Which parts of the repulsion open the window

Example 1: BeS at 1.55 Å (singlet), in cc-pVDZ

BeS, with its nuclei 1.55 Å apart along z. We keep 8 electrons in 26 localized RHF/cc-pVDZ orbitals, and freeze 12 core electrons. They are 4 filled, 4 empty valence and 18 outer.

H is the Hamiltonian in these orbitals, defined by its integrals rounded to doubles, and E₀ is its lowest singlet energy, in this finite basis and not the continuum. Energies are in millihartree, measured from the Hartree–Fock energy, rounded to −412.10167 hartree. Hartree–Fock means the solution that our iterations reach, which need not be the lowest. Bounds are proved, rounding errors included, and other numbers are only computed. The bounds are rounded outwards, and the windows between them come from the printed numbers. A solve can stop short of its optimum, usually by under 0.1 millihartree, so two solves of the same program can differ slightly.

A lower bound L comes from a semidefinite program that writes H − L as a sum of squares, plus terms that vanish at this electron number and spin. The P, Q and G conditions supply the squares O†O in which O is a sum of terms a_p a_q (P), of terms a†_p a†_q (Q), or of terms a†_p a_q and a constant (G). The T2′ condition supplies (C + u)†(C + u) + (C + v)(C + v)†, whose three-body parts cancel. Here C is a sum of cubic terms a†_p a_q a_r, and u and v are sums of single annihilators. The T1 condition supplies C†C + CC† with C a sum of terms a_p a_q a_r. For a singlet, T1 and T2′ each split by the spin of C, into a doublet and a quartet part. The quartet part of T2′ has no u or v, so it is plain T2. The dual program minimizes the energy over one- and two-electron density matrices that give the vanishing terms a zero mean and no allowed square a negative one. No real state need have these relaxed density matrices. A square's mean is a quadratic form in its coefficients, so each condition says that this form's matrix has no negative eigenvalue. To write it, we normal-order the terms with respect to Hartree–Fock, and count distinct products of spin-orbital operators as orthonormal.

In the tables of lower bounds, each row adds its own conditions to P, Q and G. T2′ there means its doublet part. Some rows restrict the index triples pqr of C, but not u and v. Occupied means filled in Hartree–Fock, and outer orbitals are the empty ones beyond the valence shells. Before the bound comes the lowest eigenvalue of the added matrix at the relaxed density matrices of P, Q and G, in thousandths. A negative eigenvalue is a violation, and any above −0.05 is shown as 0. Upper bounds come from selected-CI trial states of up to about a million determinants. For each state we try two or more choices of orbitals and starting point, suggested by a rough solve with the whole T2′ doublet, and keep the most promising. The number in brackets after each upper bound is the state's second-order perturbation correction, which estimates how far the bound is from the truth, unless the search has missed a lower state. Where a second-order correction has too many terms to sum, we estimate it from a random sample of them.

Write H as its Hartree–Fock energy plus F + V, where F is the Fock operator and V the repulsion, both normal-ordered with respect to Hartree–Fock. Without V the lower bound would be exact: the orbital energies have a gap of 315, and for any chemical potential μ in that gap, F − μ(N̂ − N) is a sum of squares, where N̂ counts the electrons and N is their number. To see what makes it inexact we now alter H, and let E₀ be the lowest singlet energy of each altered Hamiltonian.

First we replace V by λV, to see how fast each window opens. Second order (MP2) gives E₀ ≈ −158.9 λ². From the second table on, the exponent is the power of λ that the window follows since the table before, wherever both windows exceed 0.02.

At λ = 0.25, second order gives −9.9, and E₀ ≤ −10.160 (0.00).
conditions | T2′ triples | lowest eigenvalue | E₀ ≥ | window
P, Q and G alone | 0 | – | −11.835 | 1.675
T2 quartet | – | −0.4 | −10.945 | 0.785
T2′ with q and r occupied | 416 | −0.2 | −10.658 | 0.498
T2′ in full | 17576 | −1.1 | −10.166 | 0.006

At λ = 0.6, second order gives −57.2, and E₀ ≤ −61.092 (0.00).
conditions | T2′ triples | lowest eigenvalue | E₀ ≥ | window | exponent
P, Q and G alone | 0 | – | −72.586 | 11.494 | 2.2
T2 quartet | – | −2.6 | −67.365 | 6.273 | 2.4
T2′ with q and r occupied | 416 | −1.8 | −66.370 | 5.278 | 2.7
T2′ in full | 17576 | −7.7 | −61.222 | 0.130 | –

At λ = 0.7, second order gives −77.9, and E₀ ≤ −84.389 (−0.01).
conditions | T2′ triples | lowest eigenvalue | E₀ ≥ | window | exponent
P, Q and G alone | 0 | – | −101.094 | 16.705 | 2.4
T2 quartet | – | −3.6 | −93.942 | 9.553 | 2.7
T2′ with q and r occupied | 416 | −2.6 | −92.768 | 8.379 | 3.0
T2′ in full | 17576 | −11.3 | −84.661 | 0.272 | 4.8

At λ = 1, second order gives −158.9, and E₀ ≤ −181.824 (−0.07).
conditions | T2′ triples | lowest eigenvalue | E₀ ≥ | window | exponent
P, Q and G alone | 0 | – | −225.017 | 43.193 | 2.7
T2 quartet | – | −8.7 | −210.592 | 28.768 | 3.1
T2′ with q and r occupied | 416 | −7.5 | −208.836 | 27.012 | 3.3
T2′ in full | 17576 | −30.6 | −183.647 | 1.823 | 5.3

At λ = 1.2, second order gives −228.8, and E₀ ≤ −275.465 (−0.30).
conditions | T2′ triples | lowest eigenvalue | E₀ ≥ | window | exponent
P, Q and G alone | 0 | – | −356.648 | 81.183 | 3.5
T2 quartet | – | −13.1 | −336.929 | 61.464 | 4.2
T2′ with q and r occupied | 416 | −14.5 | −334.857 | 59.392 | 4.3
T2′ in full | 17576 | −62.0 | −281.748 | 6.283 | 6.8

Now we go back to the true F and V, but keep only some classes of V's terms. The class (pq|rs) holds the terms that move one electron from q to p and another from s to r, and their adjoints, where f is a filled orbital and e an empty one.
- (fe|fe): double excitations.
- (fe|ef): exchange between a hole and a particle.
- (ff|ee): attraction between a hole and a particle.
- (ff|ff): scattering of two holes.
- (ee|ee): scattering of two particles.
- (ff|fe): a hole making a particle–hole pair.
- (ee|fe): a particle making a particle–hole pair.
We start from the double excitations alone. Each round tries adding each other class, and keeps the addition that leaves the narrowest T2′ window. We never keep the attraction without both kinds of scattering, which balance it. Before each result we give the first-order change in energy, from the previous trial state. The count of electrons is for the new trial state.

Round 1.
added | first-order change | electrons in empty orbitals | E₀ ≤ | with P, Q and G, ≥ | window | lowest T2′ eigenvalue | with T2′, ≥ | window
nothing, so (fe|fe) alone | – | 0.154 | −154.76 (0.00) | −182.19 | 27.43 | −14.0 | −154.79 | 0.03
(fe|ef) | 51.8 | 0.088 | −117.76 (0.00) | −137.39 | 19.63 | −9.8 | −117.93 | 0.17
(ff|ee), (ff|ff) and (ee|ee) | −64.2 | 0.525 | −274.09 (−0.01) | −355.13 | 81.04 | −60.4 | −277.55 | 3.46
(ff|ff) | 36.6 | 0.099 | −126.67 (0.00) | −135.35 | 8.68 | −3.4 | −127.48 | 0.81
(ee|ee) | 40.2 | 0.096 | −124.22 (0.00) | −133.00 | 8.78 | −3.8 | −124.96 | 0.74
(ff|fe) | 0.0 | 0.183 | −163.20 (−0.02) | −200.97 | 37.77 | −18.3 | −163.97 | 0.77
(ee|fe) | 0.0 | 0.182 | −164.74 (−0.03) | −199.93 | 35.19 | −15.9 | −165.63 | 0.89
We add (fe|ef).

Round 2.
added | first-order change | electrons in empty orbitals | E₀ ≤ | with P, Q and G, ≥ | window | lowest T2′ eigenvalue | with T2′, ≥ | window
(ff|ee), (ff|ff) and (ee|ee) | −36.0 | 0.194 | −172.03 (0.00) | −210.96 | 38.93 | −27.3 | −173.37 | 1.34
(ff|ff) | 21.2 | 0.062 | −100.53 (0.00) | −107.12 | 6.59 | −2.6 | −100.91 | 0.38
(ee|ee) | 23.6 | 0.060 | −98.82 (0.00) | −105.54 | 6.72 | −2.9 | −99.17 | 0.35
(ff|fe) | 0.0 | 0.097 | −121.25 (−0.01) | −145.07 | 23.82 | −10.6 | −121.70 | 0.45
(ee|fe) | 0.0 | 0.097 | −122.14 (−0.01) | −145.35 | 23.21 | −10.5 | −122.54 | 0.40
We add (ee|ee).

Example 2: BS⁺ at 2.60 Å (singlet), in cc-pVDZ

The definitions and methods carry over from above, with every symbol now referring to this example.

BS⁺, with its nuclei 2.60 Å apart along z. We keep 8 electrons in 26 localized RHF/cc-pVDZ orbitals, and freeze 12 core electrons. Filled in Hartree–Fock: 1 = s(B), 2 = s(S), 3 = px(S), 4 = py(S). Empty: 5 = px(B), 6 = py(B), 7 = pz(B), 8 = pz(S). Outer (empty, and beyond the valence shells): 9–17 = s, px, py, pz, dxy, dyz, dz², dxz, dx²−y² on B; 18–26 = s, px, py, pz, dxy, dyz, dz², dxz, dx²−y² on S.

Energies are in millihartree, measured from the Hartree–Fock energy, rounded to −421.63680 hartree.

Write H as its Hartree–Fock energy plus F + V, where F is the Fock operator and V the repulsion, both normal-ordered with respect to Hartree–Fock. Without V the lower bound would be exact: the orbital energies have a gap of 264, and for any chemical potential μ in that gap, F − μ(N̂ − N) is a sum of squares, where N̂ counts the electrons and N is their number.

First we replace V by λV, to see how fast each window opens. Second order (MP2) gives E₀ ≈ −141.3 λ².

At λ = 0.2, second order gives −5.7, and E₀ ≤ −5.935 (0.00).
conditions | T2′ triples | lowest eigenvalue | E₀ ≥ | window
P, Q and G alone | 0 | – | −6.937 | 1.002
T1 | – | −0.3 | −6.803 | 0.868
T2 quartet | – | −0.3 | −6.389 | 0.454
T2′ with at least two indices occupied | 1120 | −0.3 | −6.214 | 0.279
T2′ in full | 17576 | −1.1 | −5.940 | 0.005

At λ = 0.5, second order gives −35.3, and E₀ ≤ −40.618 (0.00).
conditions | T2′ triples | lowest eigenvalue | E₀ ≥ | window | exponent
P, Q and G alone | 0 | – | −48.604 | 7.986 | 2.3
T1 | – | −2.7 | −47.724 | 7.106 | 2.3
T2 quartet | – | −2.7 | −44.768 | 4.150 | 2.4
T2′ with at least two indices occupied | 1120 | −3.5 | −44.199 | 3.581 | 2.8
T2′ in full | 17576 | −10.0 | −40.701 | 0.083 | –

At λ = 0.75, second order gives −79.5, and E₀ ≤ −101.120 (−0.01).
conditions | T2′ triples | lowest eigenvalue | E₀ ≥ | window | exponent
P, Q and G alone | 0 | – | −129.822 | 28.702 | 3.2
T1 | – | −10.4 | −127.373 | 26.253 | 3.2
T2 quartet | – | −10.2 | −118.836 | 17.716 | 3.6
T2′ with at least two indices occupied | 1120 | −12.3 | −120.697 | 19.577 | 4.2
T2′ in full | 17576 | −33.1 | −102.136 | 1.016 | 6.2

At λ = 1, second order gives −141.3, and E₀ ≤ −253.589 (−0.07).
conditions | T2′ triples | lowest eigenvalue | E₀ ≥ | window | exponent
P, Q and G alone | 0 | – | −331.518 | 77.929 | 3.5
T1 | – | −23.4 | −328.483 | 74.894 | 3.6
T2 quartet | – | −29.9 | −312.443 | 58.854 | 4.2
T2′ with at least two indices occupied | 1120 | −24.9 | −321.508 | 67.919 | 4.3
T2′ in full | 17576 | −78.4 | −262.870 | 9.281 | 7.7

At λ = 1.2, second order gives −203.5, and E₀ ≤ −481.287 (−0.23).
conditions | T2′ triples | lowest eigenvalue | E₀ ≥ | window | exponent
P, Q and G alone | 0 | – | −589.784 | 108.497 | 1.8
T1 | – | −38.9 | −585.733 | 104.446 | 1.8
T2 quartet | – | −42.4 | −564.583 | 83.296 | 1.9
T2′ with at least two indices occupied | 1120 | −54.9 | −578.287 | 97.000 | 2.0
T2′ in full | 17576 | −106.3 | −499.963 | 18.676 | 3.8

Now we go back to the true F and V, but keep only some classes of V's terms.
We start from all of them. Each round tries removing each class but the double excitations, and keeps the removal that leaves the narrowest T2′ window.

Round 1.
removed | first-order change | electrons in empty orbitals | E₀ ≤ | with P, Q and G, ≥ | window | lowest T2′ eigenvalue | with T2′, ≥ | window
(fe|ef) | −81.1 | 2.466 | −355.74 (−0.17) | −524.94 | 169.20 | −201.7 | −409.05 | 53.31
(ff|ee) | 1973.6 | 0.045 | −78.07 (0.00) | −81.05 | 2.98 | −1.8 | −78.51 | 0.44
(ff|ff) and (ff|ee) | 1377.4 | 0.063 | −90.77 (0.00) | −97.16 | 6.39 | −3.4 | −91.24 | 0.47
(ee|ee) and (ff|ee) | 1432.1 | 0.067 | −94.14 (0.00) | −101.72 | 7.58 | −4.3 | −94.69 | 0.55
(ff|fe) | 98.6 | 2.432 | −351.21 (−0.07) | −454.40 | 103.19 | −125.4 | −361.05 | 9.84
(ee|fe) | 76.9 | 2.565 | −358.76 (−0.02) | −478.60 | 119.84 | −126.3 | −373.39 | 14.63
We remove (ff|ee).

Round 2.
removed | first-order change | electrons in empty orbitals | E₀ ≤ | with P, Q and G, ≥ | window | lowest T2′ eigenvalue | with T2′, ≥ | window
(fe|ef) | −10.6 | 0.062 | −90.95 (0.00) | −94.89 | 3.94 | −2.5 | −91.70 | 0.75
(ff|ff) | −10.7 | 0.063 | −90.77 (0.00) | −97.16 | 6.39 | −3.4 | −91.24 | 0.47
(ee|ee) | −12.9 | 0.067 | −94.14 (0.00) | −101.72 | 7.58 | −4.3 | −94.69 | 0.55
(ff|fe) | 0.6 | 0.045 | −78.54 (0.00) | −81.72 | 3.18 | −1.8 | −78.95 | 0.41
(ee|fe) | 1.2 | 0.045 | −78.25 (0.00) | −81.39 | 3.14 | −1.7 | −78.63 | 0.38
We remove (ee|fe).

Round 3.
removed | first-order change | electrons in empty orbitals | E₀ ≤ | with P, Q and G, ≥ | window | lowest T2′ eigenvalue | with T2′, ≥ | window
(fe|ef) | −10.7 | 0.062 | −91.30 (0.00) | −95.43 | 4.13 | −2.2 | −91.95 | 0.65
(ff|ff) | −10.7 | 0.062 | −91.01 (0.00) | −97.78 | 6.77 | −3.2 | −91.41 | 0.40
(ee|ee) | −12.9 | 0.066 | −94.31 (0.00) | −101.95 | 7.64 | −3.9 | −94.74 | 0.43
(ff|fe) | 2.1 | 0.043 | −77.25 (0.00) | −79.78 | 2.53 | −1.6 | −77.55 | 0.30
We remove (ff|fe).

Last, we sort V's terms by how local they are. Put each empty orbital with the filled orbital that it has the largest exchange integral with. That gives the domains {1, 5–7, 9–17}, {2, 8, 18, 21, 24}, {3, 19, 22, 25, 26} and {4, 20, 23}, each with one pair of electrons. We keep all of F. The only terms that the last row lacks are those that transfer two electrons between domains.
terms kept | first-order change | electrons in empty orbitals | E₀ ≤ | with P, Q and G, ≥ | window | lowest T2′ eigenvalue | with T2′, ≥ | window
all four indices in one domain | – | 0.195 | −87.92 (0.00) | −88.49 | 0.57 | −14.8 | −87.97 | 0.05
also those that leave each electron in its own domain | −0.1 | 2.152 | −245.99 (0.00) | −263.23 | 17.24 | −36.5 | −246.41 | 0.42
also those that swap electrons between two domains | 76.4 | 2.147 | −175.83 (0.00) | −216.55 | 40.72 | −44.6 | −179.77 | 3.94
also those that transfer one electron in all | 8.8 | 1.315 | −230.05 (−0.04) | −310.52 | 80.47 | −101.1 | −240.66 | 10.61

Example 3: sulfur trioxide with its O1–S, S–O3 and S–O4 bonds stretched to 1.85 Å, in the valence orbitals of 6-31G

The definitions and methods carry over from above, with every symbol now referring to this example.

Sulfur trioxide (O₃S, SMILES O=S(=O)=O, with its heavy atoms numbered from the left), with its O1–S, S–O3 and S–O4 bonds stretched from 1.42 to 1.85 Å. Its nuclei are fixed at these points, in Å:
O1 0 0 1.85
S 0 0 0
O3 −1.602 0 −0.925
O4 1.602 0 −0.925
We keep 24 electrons in 16 localized RHF/6-31G valence orbitals, freeze 16 core electrons and leave out everything beyond the span of the intrinsic atomic orbitals (built on a minimal ANO-RCC basis). They are 12 filled and 4 empty valence.

Energies are in millihartree, measured from the Hartree–Fock energy, rounded to −621.54476 hartree. Where a solve falls just short of another with the same or fewer conditions, we may give the higher bound for both.

In the tables of lower bounds, each row adds its own conditions to P, Q and G. Occupied means filled in Hartree–Fock. Before the bound comes the lowest eigenvalue of the added matrix at the relaxed density matrices of P, Q and G (in the last row, of T1 and the T2 quartet at those of T2′), in thousandths.

Write H as its Hartree–Fock energy plus F + V, where F is the Fock operator and V the repulsion, both normal-ordered with respect to Hartree–Fock. Without V the lower bound would be exact: the orbital energies have a gap of 383, and for any chemical potential μ in that gap, F − μ(N̂ − N) is a sum of squares, where N̂ counts the electrons and N is their number.

First we raise the energy of every empty orbital in F by δ, which weakens the correlation. Let E₂ be the second-order (MP2) energy. From the second table on, the exponent is the power of E₂ that the window follows since the table before, wherever both windows exceed 0.02.

At δ = 2000, E₂ = −46.2 and E₀ ≤ −48.425 (0.00).
conditions | T2′ triples | lowest eigenvalue | E₀ ≥ | window
P, Q and G alone | 0 | – | −56.391 | 7.966
T2′ with q and r occupied | 2304 | −1.0 | −50.349 | 1.924
T2′ in full | 4096 | −2.5 | −48.469 | 0.044
T2′, T1 and the T2 quartet | – | 0 | −48.469 | 0.044

At δ = 500, E₂ = −105.2 and E₀ ≤ −121.264 (0.00).
conditions | T2′ triples | lowest eigenvalue | E₀ ≥ | window | exponent
P, Q and G alone | 0 | – | −143.629 | 22.365 | 1.3
T2′ with q and r occupied | 2304 | −6.1 | −133.657 | 12.393 | 2.3
T2′ in full | 4096 | −14.2 | −122.118 | 0.854 | 3.6
T2′, T1 and the T2 quartet | – | 0 | −122.118 | 0.854 | 3.6

At δ = 150, E₂ = −152.0 and E₀ ≤ −202.162 (0.00).
conditions | T2′ triples | lowest eigenvalue | E₀ ≥ | window | exponent
P, Q and G alone | 0 | – | −245.284 | 43.122 | 1.8
T2′ with q and r occupied | 2304 | −16.4 | −235.138 | 32.976 | 2.7
T2′ in full | 4096 | −36.6 | −206.597 | 4.435 | 4.5
T2′, T1 and the T2 quartet | – | 0 | −206.597 | 4.435 | 4.5

At δ = 0, E₂ = −189.5 and E₀ ≤ −304.613 (−0.02).
conditions | T2′ triples | lowest eigenvalue | E₀ ≥ | window | exponent
P, Q and G alone | 0 | – | −384.703 | 80.090 | 2.8
T2′ with q and r occupied | 2304 | −50.2 | −374.484 | 69.871 | 3.4
T2′ in full | 4096 | −111.7 | −320.456 | 15.843 | 5.8
T2′, T1 and the T2 quartet | – | 0 | −320.456 | 15.843 | 5.8

At δ = −100, E₂ = −228.2 and E₀ ≤ −545.270 (−0.01).
conditions | T2′ triples | lowest eigenvalue | E₀ ≥ | window | exponent
P, Q and G alone | 0 | – | −653.480 | 108.210 | 1.6
T2′ with q and r occupied | 2304 | −52.5 | −649.985 | 104.715 | 2.2
T2′ in full | 4096 | −165.2 | −588.953 | 43.683 | 5.5
T2′, T1 and the T2 quartet | – | −7.1 | −588.948 | 43.678 | 5.5

Now we go back to the true F and V, but keep only some classes of V's terms.
We start from all of them. Each round tries removing each class but the double excitations, and keeps the removal that leaves the narrowest T2′ window.

Round 1.
removed | first-order change | electrons in empty orbitals | E₀ ≤ | with P, Q and G, ≥ | window | lowest T2′ eigenvalue | with T2′, ≥ | window
(fe|ef) | −215.9 | 3.256 | −646.90 (−0.03) | −1122.87 | 475.97 | −344.9 | −749.66 | 102.76
(ff|ee) | 1030.9 | 0.072 | −88.17 (0.00) | −91.37 | 3.20 | −1.4 | −89.13 | 0.96
(ff|ff) and (ff|ee) | 738.1 | 0.115 | −110.96 (0.00) | −120.40 | 9.44 | −4.2 | −112.39 | 1.43
(ee|ee) and (ff|ee) | 748.1 | 0.101 | −104.51 (0.00) | −111.04 | 6.53 | −3.5 | −105.66 | 1.15
(ff|fe) | 173.4 | 0.727 | −256.94 (0.00) | −494.83 | 237.89 | −247.0 | −325.10 | 68.16
(ee|fe) | 93.9 | 0.925 | −281.29 (−0.01) | −633.98 | 352.69 | −309.8 | −404.36 | 123.07
We remove (ff|ee).

Round 2.
removed | first-order change | electrons in empty orbitals | E₀ ≤ | with P, Q and G, ≥ | window | lowest T2′ eigenvalue | with T2′, ≥ | window
(fe|ef) | −20.3 | 0.128 | −115.77 (0.00) | −122.57 | 6.80 | −2.4 | −118.29 | 2.52
(ff|ff) | −17.3 | 0.115 | −110.96 (0.00) | −120.40 | 9.44 | −4.2 | −112.39 | 1.43
(ee|ee) | −13.5 | 0.101 | −104.51 (0.00) | −111.04 | 6.53 | −3.5 | −105.66 | 1.15
(ff|fe) | 8.2 | 0.060 | −84.50 (0.00) | −87.09 | 2.59 | −1.2 | −85.15 | 0.65
(ee|fe) | 4.4 | 0.064 | −86.01 (0.00) | −88.80 | 2.79 | −1.3 | −86.69 | 0.68
We remove (ff|fe).

Round 3.
removed | first-order change | electrons in empty orbitals | E₀ ≤ | with P, Q and G, ≥ | window | lowest T2′ eigenvalue | with T2′, ≥ | window
(fe|ef) | −18.1 | 0.101 | −108.61 (0.00) | −113.27 | 4.66 | −1.8 | −110.13 | 1.52
(ff|ff) | −15.7 | 0.092 | −104.48 (0.00) | −111.51 | 7.03 | −3.6 | −105.24 | 0.76
(ee|ee) | −12.4 | 0.084 | −99.48 (0.00) | −105.25 | 5.77 | −3.6 | −100.19 | 0.71
(ee|fe) | 3.8 | 0.055 | −82.67 (0.00) | −84.49 | 1.82 | −1.2 | −83.08 | 0.41
We remove (ee|fe).

Round 4.
removed | first-order change | electrons in empty orbitals | E₀ ≤ | with P, Q and G, ≥ | window | lowest T2′ eigenvalue | with T2′, ≥ | window
(fe|ef) | −17.1 | 0.091 | −105.20 (0.00) | −108.04 | 2.84 | −1.3 | −106.09 | 0.89
(ff|ff) | −14.9 | 0.084 | −101.56 (0.00) | −107.37 | 5.81 | −2.9 | −102.03 | 0.47
(ee|ee) | −11.7 | 0.076 | −96.60 (0.00) | −101.08 | 4.48 | −3.1 | −97.00 | 0.40
We remove (ee|ee).